The monomer–dimer gas on a three-dimensional net with coordination 3, 4 and 5

The infinite net has sites A, B, C and D in each cell (r₁,r₂,r₃). The bonds are A–C, A–C(0,0,−1), A–D, A–D(0,0,−1), B–B(1,0,0), B–C, B–D(0,−1,0), C–C(1,0,0) and their translates, where a bare letter means cell 0. Dimers cover bonds, no two sharing a site, with activity z = 2. Bound the pressure p = lim (ln Z)/N per site.

Bounds are rounded outwards (lower ones down, upper ones up). Gaps and percentages come from the printed numbers.

By Heilmann–Lieb the matching polynomial's roots are real, with squares x ≤ 4(5 − 1) = 16. So p is the mean of g(x) = ½ ln(1 + 2x), whose derivatives alternate in sign. By Godsil, ⟨xᵏ⟩ counts closed walks of length 2k on the tree of self-avoiding paths.

From A, the paths of 1, 2, … steps number 4, 12, 40, 120, 360, and the closed walks of 2, 4, … steps 4, 4² + 2×4 + 2×2 = 28, 4³ + 2×4×12 + 2×4² + 2×2² + 40 = 240, then 2288 and 23248.
From B, the paths of 1, 2, … steps number 4, 12, 38, 116, 356, and the closed walks of 2, 4, … steps 4, 4² + 2×3 + 4 + 2 = 28, 4³ + 2×4×12 + 2×3² + 4² + 2² + 38 = 236, then 2196 and 21744.
From C, the paths of 1, 2, … steps number 5, 17, 50, 144, 432, and the closed walks of 2, 4, … steps 5, 5² + 3×3 + 2×4 = 42, 5³ + 2×5×17 + 3×3² + 2×4² + 50 = 404, then 4140 and 44048.
From D, the paths of 1, 2, … steps number 3, 9, 30, 98, 296, and the closed walks of 2, 4, … steps 3, 3² + 3×3 = 18, 3³ + 2×3×9 + 3×3² + 30 = 138, then 1212 and 11596.
With two rings of 4 bonds per cell, the mean first departs from that on the tree of all non-reversing paths at k = 4: 2463 − 8×2/4 = 2459.

For k = 0, 1, …, the moments mₖ = ⟨xᵏ⟩ begin 1, 4, 29, 509/2, 2459, 25159, 534499/2, 2914349. The means of (16 − x)xᵏ begin 12, 35, 419/2, 1613, 14185, 270589/2.

A Gauss, Radau or Lobatto rule replaces the spectrum by a few weighted nodes with the same moments up to order K, fixing none, one or both ends of x's range as nodes. The others are the roots of a polynomial that is orthogonal under the weight which vanishes at those ends. The rule integrates a Hermite interpolant of g, whose remainder has one sign, so rules with a node at 0 give lower bounds and the others upper bounds.
K = 1: Lobatto gives (3/4) g(0) + (1/4) g(16), so p ≥ 0.437.
   Gauss gives g(4), so p ≤ 1.099.
K = 2: Radau gives (13/29) g(0) + (16/29) g(29/4), so p ≥ 0.756.
   Radau gives (144/157) g(35/12) + (13/157) g(16) ≈ 0.8813 + 0.1448, so p ≤ 1.027.
K = 3: Lobatto gives 0.3845 g(0) + 0.5839 g(419/70) + (177/5608) g(16) ≈ 0 + 0.748 + 0.055, so p ≥ 0.803.
   Gauss, from the roots of 26x² − 277x + 354, gives 0.6727 g(1.485) + 0.3273 g(9.169) ≈ 0.464 + 0.485, so p ≤ 0.949.
K = 4: Radau, from the roots of 236x² − 3274x + 8721, gives (823/2907) g(0) + 0.5040 g(3.596) + 0.21287 g(10.277) ≈ 0 + 0.5300 + 0.3268, so p ≥ 0.856.
   Radau, from the roots of 5156x² − 48094x + 50259, gives 0.6098 g(1.199) + 0.3779 g(8.129) + 0.01233 g(16) ≈ 0.373 + 0.538 + 0.022, so p ≤ 0.933.
K = 5: Lobatto, from the roots of 16753x² − 211402x + 493318, gives 0.2573 g(0) + 0.4827 g(3.090) + 0.25526 g(9.5283) + 0.004745 g(16) ≈ 0 + 0.4758 + 0.3827 + 0.0083, so p ≥ 0.866.
   Gauss, from the roots of 4938x³ − 84112x² + 348758x − 212505, gives 0.47554 g(0.7335) + 0.37414 g(5.366) + 0.15032 g(10.93) ≈ 0.215 + 0.461 + 0.235, so p ≤ 0.911.
K = 6: Radau, from the roots of 14167x³ − 286034x² + 1620956x − 2262181, gives 0.2068 g(0) + 0.40174 g(2.081) + 0.27871 g(6.763) + 0.11273 g(11.35) ≈ 0 + 0.330 + 0.373 + 0.178, so p ≥ 0.881.
   Radau, from the roots of 4060999x³ − 64288546x² + 241251964x − 127146645, gives 0.4406 g(0.6279) + 0.3754 g(4.787) + 0.1822 g(10.42) + 0.001795 g(16) ≈ 0.179 + 0.443 + 0.281 + 0.003, so p ≤ 0.906.

Gaps are relative to the last row's midpoint, p ≈ 0.892, and some odd K are skipped.
K | p ≥ | p ≤ | gap/p
6 | 0.881 | 0.906 | 2.8%
7 | 0.883 | 0.899 | 1.8%
8 | 0.8883 | 0.8973 | 1.0%
10 | 0.8908 | 0.8942 | 0.38%
12 | 0.8917 | 0.8931 | 0.16%
14 | 0.89213 | 0.89264 | 0.057%
15 | 0.89218 | 0.89251 | 0.037%
These rules and 15 exact moments took 4 s. The Mayer series begins 4 − 29 + 1018/3 − 4918 ≈ −4604, with growing terms. Over a range of z, K = 8 gives:
z | p ≥ | p ≤
1/2 | 0.45668 | 0.45697
1 | 0.6558 | 0.6579
2 | 0.8883 | 0.8973
4 | 1.144 | 1.171
8 | 1.416 | 1.471
20 | 1.788 | 1.896

The covered share of the sites is ρ = ⟨zx/(1 + zx)⟩. Its derivatives in x alternate too, and the rules without the top node are Padé approximants. These are the first few.
ρ ≤ 4z/(1 + 4z) ≤ 0.8889
ρ ≥ 16z/(4 + 29z) ≥ 0.5161
ρ ≤ (104z + 354z²)/(26 + 277z + 354z²) ≤ 0.8137
ρ ≥ (944z + 6252z²)/(236 + 3274z + 8721z²) ≥ 0.6454
ρ ≤ (19752z + 193246z² + 212505z³)/(4938 + 84112z + 348758z² + 212505z³) ≤ 0.7688
K = 15 gives 0.7239 ≤ ρ ≤ 0.7260. The Bethe approximation, which ignores rings, gives p ≈ 0.89137, and that lies 0.091% of p below the lower bound.